Certified correlations of a spin-(1, ½) Heisenberg strip with two sites, one triangle and one square per cell

Each cell n ∈ ℤ has spins aₙ and bₙ of lengths 1 and ½ (ħ = 1), and

H = Σₙ [aₙ·bₙ + aₙ·bₙ₊₁ + bₙ·aₙ₊₁ + aₙ·aₙ₊₂].

Bound the mean of O = aₙ·aₙ₊₁, averaged over n, in every ground state, and then other correlations.

Bounds, including those on probabilities, are rounded outwards (lower ones down, upper ones up). Widths and probabilities come from the printed bounds.

The spectrum of O runs from −2 to 1. A matrix-product state of bond dimension χ = 48 has energy at most U = −2.2025 per cell. A ground state of H is a trial state for H + tΣₙO, so if that operator's energy is at least L(t), then t⟨O⟩ ≥ L(t) − U.

For t = 2, that operator is the sum of the translates of

K = a₂·b₂ + a₁·b₂ + b₂·a₃ + a₁·a₃ + a₁·a₂ + a₂·a₃.

The cluster also holds b₁, which this operator leaves free but the sectors count. The lowest sectors of K begin at −3 for total spin 0, −3 for 1 and −1.5 for 2. So ⟨O⟩ ≥ (−3 + 2.2025)/2 ≥ −0.399.

For t = −2, take

K = 0.3 a₁·b₁ + 0.7 a₂·b₂ + a₁·b₂ − 0.15 b₁·a₂ + 1.15 b₂·a₃ + a₁·a₃ − 1.05 a₁·a₂ − 0.95 a₂·a₃.

The lowest sectors of K begin at −3.4211 for total spin 1, −3.412 for 2 and −2.842 for 3. So ⟨O⟩ ≤ (−3.422 + 2.2025)/(−2) ≤ 0.610.

Averaged over translations, any state's density matrix on the consecutive sites b₁, a₂, b₂, a₃, b₃, a₄, b₄, a₅, b₅ (written b₁…b₅) has equal marginals on its first and last seven spins. Minimizing the energy over all such matrices, at round values of t picked with hindsight from the optimization below, gives:

t | L(t) | ⟨O⟩
−5 | −5.909 | ≤ 0.742
−2 | −3.176 | ≤ 0.487
−1 | −2.688 | ≤ 0.486
1 | −2.417 | ≥ −0.215
2 | −2.704 | ≥ −0.251
5 | −6.690 | ≥ −0.898

With t optimized for each side, and shown rounded, the interval closes as follows. Each row rests on separate certificates, which are not printed. Widths are fractions of the operator's spectral range.

best cluster tried of each length, by L(0) | L(0) | best t (lower, upper) | ⟨O⟩ | width | time
a₁…a₃ | −2.706 | 2.0, −2.187 | −0.399 to 0.566 | 32% | 0.07 s
b₁…a₄ | −2.628 | 1.437, −1.863 | −0.338 to 0.533 | 29% | 0.1 s
a₁…a₄ | −2.562 | 1.739, −1.517 | −0.173 to 0.498 | 22% | 0.3 s
a₁…b₄ | −2.555 | 1.77, −1.5 | −0.169 to 0.487 | 22% | 0.8 s
b₁…b₅ | −2.468 | 1.67, −1.425 | −0.152 to 0.463 | 21% | 4 s

Without any U, b₁…b₅ allows −1.501 to 1; with U = −1.49999 (χ = 1), −0.555 to 0.809; with U = −1.808 (χ = 2), −0.380 to 0.682; with U = −2.051 (χ = 4), −0.241 to 0.558; with U = −2.138 (χ = 8), −0.190 to 0.506.

The same method bounds other means. The last two columns, from the density matrix that gives L(0) and from the trial state, are uncertified.

operator | spectral range | proved on b₁…b₅ | width | at L(0) | trial state
aₙ·bₙ | 1.5 | −0.998 to −0.202 | 53% | −0.718 | −0.787
aₙ·bₙ₊₁ | 1.5 | −0.748 to 0.357 | 74% | −0.155 | −0.211
bₙ·aₙ₊₁ | 1.5 | −0.744 to 0.354 | 73% | −0.130 | −0.213
aₙ·aₙ₊₂ | 3 | −1.961 to −0.730 | 41% | −1.464 | −0.992
aₙ·aₙ₊₁ | 3 | −0.152 to 0.463 | 21% | 0.113 | 0.219
bₙ·bₙ₊₁ | 1 | −0.370 to 0.238 | 61% | 0.072 | 0.105
bₙ·aₙ₊₂ | 1.5 | −0.219 to 0.5 | 48% | 0.368 | 0.313
bₙ·bₙ₊₂ | 1 | −0.490 to 0.223 | 71% | −0.203 | −0.137
aₙ·bₙ₊₂ | 1.5 | −0.225 to 0.5 | 48% | 0.393 | 0.312

These averages over n have consequences. The spins aₙ and bₙ add up to ½ with mean probability 46.8 to 99.9%. The spins aₙ and bₙ₊₁ add up to ½ with mean probability 9.5 to 83.2%. The spins bₙ and aₙ₊₁ add up to ½ with mean probability 9.7 to 83.0%. The signs of ⟨aₙ·bₙ₊₁⟩, ⟨bₙ·aₙ₊₁⟩, ⟨aₙ·aₙ₊₁⟩, ⟨bₙ·bₙ₊₁⟩, ⟨bₙ·aₙ₊₂⟩, ⟨bₙ·bₙ₊₂⟩ and ⟨aₙ·bₙ₊₂⟩ stay open.